Completing the square for a particle on the 4-sphere

(a) A particle on the unit 4-sphere has H = −∇² + V with V = −cos θ − 2 cos²θ (ħ²/2m = 1), where θ is the angle from a pole. E₀ is its lowest energy. Bound E₀ from below by factorizing H, and from above by a trial state.
(b) As in (a), with V = −4 cos θ − 2 cos²θ.
(c) As in (a), with V = −16 cos θ − 2 cos²θ.

Bounds are rounded outwards (lower ones down, upper ones up). Gaps, and the percentages by which bounds miss, come from the rounded numbers as printed.

(a) The ground state has no node, so work among functions of θ alone. Here ∇²ψ = ψ″ + 3ψ′ cot θ, with weight sin³θ. With c = cos θ ∈ [−1, 1], V = −2c² − c.

For real W(θ), integrating ‖ψ′ + Wψ‖² by parts gives H = A†A + U, with A = d/dθ + W and U = V + div W − W², where div W = W′ + 3W cot θ. As A†A ≥ 0, E₀ ≥ inf U, and a number lies under U if the difference can be written with no negative term.

With W = ac sin θ, U = a²c⁴ + (−a² + 5a − 2)c² − c − a, and inf U is largest near a = 0.643. For W = (2c/3) sin θ,
  div W = 10c²/3 − 2/3 and W² = 4c²/9 − 4c⁴/9
  U = 4c⁴/9 + 8c²/9 − c − 2/3
  U + 37/40 = 4c⁴/9 + 8c²/9 − c + 31/120 = (4/9)(c² − 1/4)² + (10/9)(c − 9/20)² + 1/180 ≥ 0
so E₀ ≥ −37/40 = −0.925.

With W = (bc + a) sin θ, U = b²c⁴ + 2abc³ + (a² − b² + 5b − 2)c² + (−2ab + 4a − 1)c − a² − b, and inf U is largest near a = 0.287 and b = 0.409. For W = (5c/12 + 7/24) sin θ,
  div W = 25c²/12 + 7c/6 − 5/12 and W² = −25c⁴/144 − 35c³/144 + 17c²/192 + 35c/144 + 49/576
  U = 25c⁴/144 + 35c³/144 − c²/192 − 11c/144 − 289/576
  U + 13/25 = (25/144)(c² + 7c/10 − 3/10)² + (1/72)(c − 1/8)² + 31/12800 ≥ 0
so E₀ ≥ −13/25 = −0.52.

Upper bound. The mean energy of any trial state is at least E₀. Take ψ = 1 + c/4, so that ψ′ = −(1/4) sin θ. Averaging over the normalized measure, ⟨cⁿ⁺²⟩/⟨cⁿ⟩ = (n + 1)/(n + 5) and odd moments vanish, so ⟨c²⟩ = 1/5 and ⟨c⁴⟩ = 3/35. Then
  norm = ⟨c²/16 + c/2 + 1⟩ = 1/80 + 1 = 81/80
  kinetic = ⟨−c²/16 + 1/16⟩ = −1/80 + 1/16 = 1/20
  potential = ⟨−c⁴/8 − 17c³/16 − 5c²/2 − c⟩ = −3/280 − 1/2 = −143/280
and E₀ ≤ (1/20 − 143/280)/(81/80) = −86/189 < −0.4550.

A more flexible state does better. Take ψ = 1 + 8c/25 + 7c²/25, so that ψ′ = (−14c/25 − 8/25) sin θ. With ⟨c⁶⟩ = 1/21 as well,
  norm = ⟨49c⁴/625 + 112c³/625 + 414c²/625 + 16c/25 + 1⟩ = 21/3125 + 414/3125 + 1 = 712/625
  kinetic = ⟨−196c⁴/625 − 224c³/625 + 132c²/625 + 224c/625 + 64/625⟩ = −84/3125 + 132/3125 + 64/625 = 368/3125
  potential = ⟨−98c⁶/625 − 273c⁵/625 − 188c⁴/125 − 1214c³/625 − 66c²/25 − c⟩ = −14/1875 − 564/4375 − 66/125 = −1744/2625
and E₀ ≤ (368/3125 − 1744/2625)/(712/625) = −4484/9345 < −0.4798.

So −0.5200 ≤ E₀ ≤ −0.4798, a gap of 1.6% of the zero-point energy (2.52). Numerically (uncertified) E₀ ≈ −0.48061. On the same scale the lower bounds −0.9250 and −0.5200 miss it by 18% and 1.6%, and the upper bounds −0.4550 and −0.4798 by 1.0% and 0.032%. In the numerical state, and for the last W, ⟨A†A⟩ makes up 1% of E₀ + 13/25 and ⟨U + 13/25⟩ the other 99%.

(b) With c = cos θ ∈ [−1, 1], V = −2c² − 4c.

With W = a sin θ, U = (a² − 2)c² + (4a − 4)c − a², and inf U is largest near a = 1.00. For W = sin θ,
  div W = 4c and W² = 1 − c²
  U = −c² − 1
  U + 2 = 1 − c² ≥ 0
so E₀ ≥ −2.

With W = (bc + a) sin θ, U = b²c⁴ + 2abc³ + (a² − b² + 5b − 2)c² + (−2ab + 4a − 4)c − a² − b, and inf U is largest near a = 1.02 and b = 0.188. For W = (c/5 + 41/40) sin θ,
  div W = c² + 41c/10 − 1/5 and W² = −c⁴/25 − 41c³/100 − 1617c²/1600 + 41c/100 + 1681/1600
  U = c⁴/25 + 41c³/100 + 17c²/1600 − 31c/100 − 2001/1600
  U + 217/160 = (c − 1/2)²[(c + 1)(c/25 + 41/100) + 1/80] + 9c²/320 ≥ 0
so E₀ ≥ −217/160 > −1.357.

Upper bound. Take ψ = 1 + c, so that ψ′ = −sin θ. Averaging over the normalized measure, ⟨cⁿ⁺²⟩/⟨cⁿ⟩ = (n + 1)/(n + 5) and odd moments vanish, so ⟨c²⟩ = 1/5 and ⟨c⁴⟩ = 3/35. Then
  norm = ⟨c² + 2c + 1⟩ = 1/5 + 1 = 6/5
  kinetic = ⟨−c² + 1⟩ = −1/5 + 1 = 4/5
  potential = ⟨−2c⁴ − 8c³ − 10c² − 4c⟩ = −6/35 − 2 = −76/35
and E₀ ≤ (4/5 − 76/35)/(6/5) = −8/7 < −1.142.

A more flexible state does better. Take ψ = 1 + 5c/4 + 3c²/4, so that ψ′ = (−3c/2 − 5/4) sin θ. With ⟨c⁶⟩ = 1/21 as well,
  norm = ⟨9c⁴/16 + 15c³/8 + 49c²/16 + 5c/2 + 1⟩ = 27/560 + 49/80 + 1 = 93/56
  kinetic = ⟨−9c⁴/4 − 15c³/4 + 11c²/16 + 15c/4 + 25/16⟩ = −27/140 + 11/80 + 25/16 = 211/140
  potential = ⟨−9c⁶/8 − 6c⁵ − 109c⁴/8 − 69c³/4 − 12c² − 4c⟩ = −3/56 − 327/280 − 12/5 = −507/140
and E₀ ≤ (211/140 − 507/140)/(93/56) = −592/465 < −1.273.

So −1.357 ≤ E₀ ≤ −1.273, a gap of 1.8% of the zero-point energy (4.71). Numerically (uncertified) E₀ ≈ −1.2860. On the same scale the lower bounds −2.000 and −1.357 miss it by 15% and 1.5%, and the upper bounds −1.142 and −1.273 by 3.1% and 0.28%. In the numerical state, and for the last W, ⟨A†A⟩ makes up 1% of E₀ + 217/160 and ⟨U + 217/160⟩ the other 99%.

(c) With c = cos θ ∈ [−1, 1], V = −2c² − 16c.

With W = a sin θ, U = (a² − 2)c² + (4a − 16)c − a², and inf U is largest near a = 2.52. For W = (5/2) sin θ,
  div W = 10c and W² = 25/4 − 25c²/4
  U = 17c²/4 − 6c − 25/4
  U + 569/68 = 17c²/4 − 6c + 36/17 = (17/4)(c − 12/17)² ≥ 0
so E₀ ≥ −569/68 > −8.37.

Upper bound. Take ψ = 1 + 7c/4, so that ψ′ = −(7/4) sin θ. Averaging over the normalized measure, ⟨cⁿ⁺²⟩/⟨cⁿ⟩ = (n + 1)/(n + 5) and odd moments vanish, so ⟨c²⟩ = 1/5 and ⟨c⁴⟩ = 3/35. Then
  norm = ⟨49c²/16 + 7c/2 + 1⟩ = 49/80 + 1 = 129/80
  kinetic = ⟨−49c²/16 + 49/16⟩ = −49/80 + 49/16 = 49/20
  potential = ⟨−49c⁴/8 − 56c³ − 58c² − 16c⟩ = −21/40 − 58/5 = −97/8
and E₀ ≤ (49/20 − 97/8)/(129/80) = −6.

A more flexible state does better. Take ψ = 1 + 4c + 4c², so that ψ′ = (−8c − 4) sin θ. With ⟨c⁶⟩ = 1/21 as well,
  norm = ⟨16c⁴ + 32c³ + 24c² + 8c + 1⟩ = 48/35 + 24/5 + 1 = 251/35
  kinetic = ⟨−64c⁴ − 64c³ + 48c² + 64c + 16⟩ = −192/35 + 48/5 + 16 = 704/35
  potential = ⟨−32c⁶ − 320c⁵ − 560c⁴ − 400c³ − 130c² − 16c⟩ = −32/21 − 48 − 26 = −1586/21
and E₀ ≤ (704/35 − 1586/21)/(251/35) = −5818/753 < −7.72.

So −8.37 ≤ E₀ ≤ −7.72, a gap of 6.6% of the zero-point energy (9.87). Numerically (uncertified) E₀ ≈ −8.135. On the same scale the lower bound misses it by 2.4%, and the upper bounds −6.00 and −7.72 by 22% and 4.2%. In the numerical state, ⟨A†A⟩ makes up 9% of E₀ + 569/68 and ⟨U + 569/68⟩ the other 91%.